Making a bootstrap see the offset charge of a loop of three Josephson junctions

Superconducting islands 1 and 2 and the ground, 0, are joined by the junctions 1–0, 1–2 (area 0.5, flux phase π) and 2–0 (area 0.5, two pairs at a time). A junction of the default area, 1, has capacitance C and Josephson energy 3, in units of e²/2C. H = 4(n − g)ᵀc⁻¹(n − g) + V, where c is the capacitance matrix in units of C, nⱼ = −i ∂/∂φⱼ counts Cooper pairs, with no cut-off, the offset charges are g = (0.4, 0), and
  V = −3 cos φ₁ + 1.5 cos(φ₁ − φ₂) − 1.5 cos 2φ₂.
Bound the ground energy E₀.

Bounds, including those on the charging energy, ε and the shift, are rounded outwards (lower ones down, upper ones up). Gaps and percentages come from the printed numbers.

Here c = [1.5, −0.5; −0.5, 1], so the charging energy at g = 0 is 3.2n₁² + 3.2n₁n₂ + 4.8n₂². With the offsets it is 3.2n₁² + 3.2n₁n₂ + 4.8n₂² − 2.56n₁ − 1.28n₂ + 0.512. With uⱼ = exp(iφⱼ), n − g has the same commutators as n, so squares alone can't prove more than the ground energy at g = 0. But charges are integers, which makes each of these products P nonnegative:
  n₁(n₁ − 1), n₂(n₂ − 1), (n₁ + n₂)(n₁ + n₂ − 1), (n₁ − n₂)(n₁ − n₂ − 1)

Subtracting
  0.3(n₁ + n₂)(n₁ + n₂ − 1)
leaves the charging energy 2.9n₁² + 2.6n₁n₂ + 4.5n₂² − 2.26n₁ − 0.98n₂ + 0.512, which is at least 0.0716 for all real n. Its offset can only raise the energy, so E₀ ≥ 0.0716 + min ε, where ε is the local energy of any exp F under 2.9n₁² + 2.6n₁n₂ + 4.5n₂² + V. Take
  F = 0.57 cos φ₁ − 0.22 cos(φ₁ − φ₂) + 0.08 cos 2φ₂
  ∂₁F = −0.57 sin φ₁ + 0.22 sin(φ₁ − φ₂)
  ∂₂F = −0.22 sin(φ₁ − φ₂) − 0.16 sin 2φ₂
  ε = −0.644865 − 1.347 cos φ₁ + 0.20064 cos φ₂ + 0.471105 cos 2φ₁ + 0.11264 cos(φ₁ + φ₂) + 0.444 cos(φ₁ − φ₂) − 0.06 cos 2φ₂ − 0.20064 cos(2φ₁ − φ₂) + 0.11856 cos(φ₁ + 2φ₂) − 0.11856 cos(φ₁ − 2φ₂) + 0.11616 cos(2φ₁ − 2φ₂) − 0.11264 cos(φ₁ − 3φ₂) + 0.0576 cos 4φ₂
A sum of squares proves ε ≥ −2.2, so E₀ ≥ −2.1284. With more harmonics,
  F = 0.71 cos φ₁ − 0.12 cos φ₂ − 0.03 cos 2φ₁ − 0.24 cos(φ₁ − φ₂) + 0.06 cos 2φ₂ + 0.01 cos(2φ₁ − φ₂)
  ε = −0.93975 − 0.89426 cos φ₁ − 0.19986 cos φ₂ + 0.385225 cos 2φ₁ − 0.04164 cos(φ₁ + φ₂) + 0.42681 cos(φ₁ − φ₂) − 0.3876 cos 2φ₂ − 0.12354 cos 3φ₁ + 0.00708 cos(2φ₁ + φ₂) − 0.173 cos(2φ₁ − φ₂) + 0.11076 cos(φ₁ + 2φ₂) − 0.0186 cos(φ₁ − 2φ₂) − 0.0648 cos 3φ₂ + 0.00522 cos 4φ₁ + 0.05499 cos(3φ₁ − φ₂) − 0.00936 cos(2φ₁ + 2φ₂) + 0.14532 cos(2φ₁ − 2φ₂) − 0.09216 cos(φ₁ − 3φ₂) + 0.0324 cos 4φ₂ − 0.0027 cos(4φ₁ − φ₂) − 0.01536 cos(3φ₁ − 2φ₂) + 0.00228 cos(2φ₁ − 3φ₂) + 0.000545 cos(4φ₁ − 2φ₂)
Now ε ≥ −1.95, so E₀ ≥ −1.8784. On the charge states (−1, 0), (0, 0), (0, 1), (1, −1), (1, 0),
  H = [6.272, −1.5, 0, 0, 0; −1.5, 0.512, 0, 0.75, −1.5; 0, 0, 4.032, 0, 0.75; 0, 0.75, 0, 4.032, 0; 0, −1.5, 0.75, 0, 1.152],
and the vector (0.21, 1, −0.11, −0.15, 0.73) gives E₀ ≤ −1.00.

Level L imposes ⟨O†O⟩ ≥ 0 on products of up to L of V's exponentials, or up to L − 1 and one charge, and ⟨O†PO⟩ ≥ 0 on products of up to L − 1. The duals are checked exactly. The gap is the distance to the best upper bound, relative to the shift E₀(g) − E₀(0) ≈ 0.0897.

L | free moments | lower bound without P | with P | gap | seconds
1 | 23 | −2.160 | −2.156 | 9.3 | 0.04
2 | 138 | −1.43835 | −1.34353 | 0.27 | 0.8

A trial state with all |nⱼ| ≤ 15 gives E₀ ≤ −1.319. At g = 0, the last bound without P and a similar trial state put E₀(0) in [−1.43835, −1.40934], so the shift lies in [0.0658, 0.1194]. At level 2 the heaviest term with P is about 0.87 O†PO, with P = (n₁ + n₂)(n₁ + n₂ − 1) and O ≈ 1 − 0.2u₁ − 0.2u₁⁻¹ − 0.1u₁⁻¹u₂, rounded to tenths and without any smaller terms.

kept at level 2 (selected cases) | lower bound | part of the full gain
no P | −1.43835 | 0%
only ⟨P⟩ ≥ 0 | −1.43835 | 0%
only single islands' P | −1.36487 | 77.5%
only P = n₁(n₁ − 1) | −1.36505 | 77.3%
only P = n₂(n₂ − 1) | −1.43835 | 0%
only P = (n₁ + n₂)(n₁ + n₂ − 1) | −1.35593 | 86.9%
everything | −1.34353 | 100%

The last optimum without P has ⟨n⟩ = g, and its least ⟨P⟩ is ⟨(n₁ + n₂)(n₁ + n₂ − 1)⟩ = 0.0061, so ⟨P⟩ ≥ 0 by itself doesn't exclude it.

As the first offset varies:

g₁ | E₀, from level 2 and a trial state
0 | [−1.439, −1.409]
0.1 | [−1.437, −1.400]
0.2 | [−1.418, −1.376]
0.3 | [−1.380, −1.345]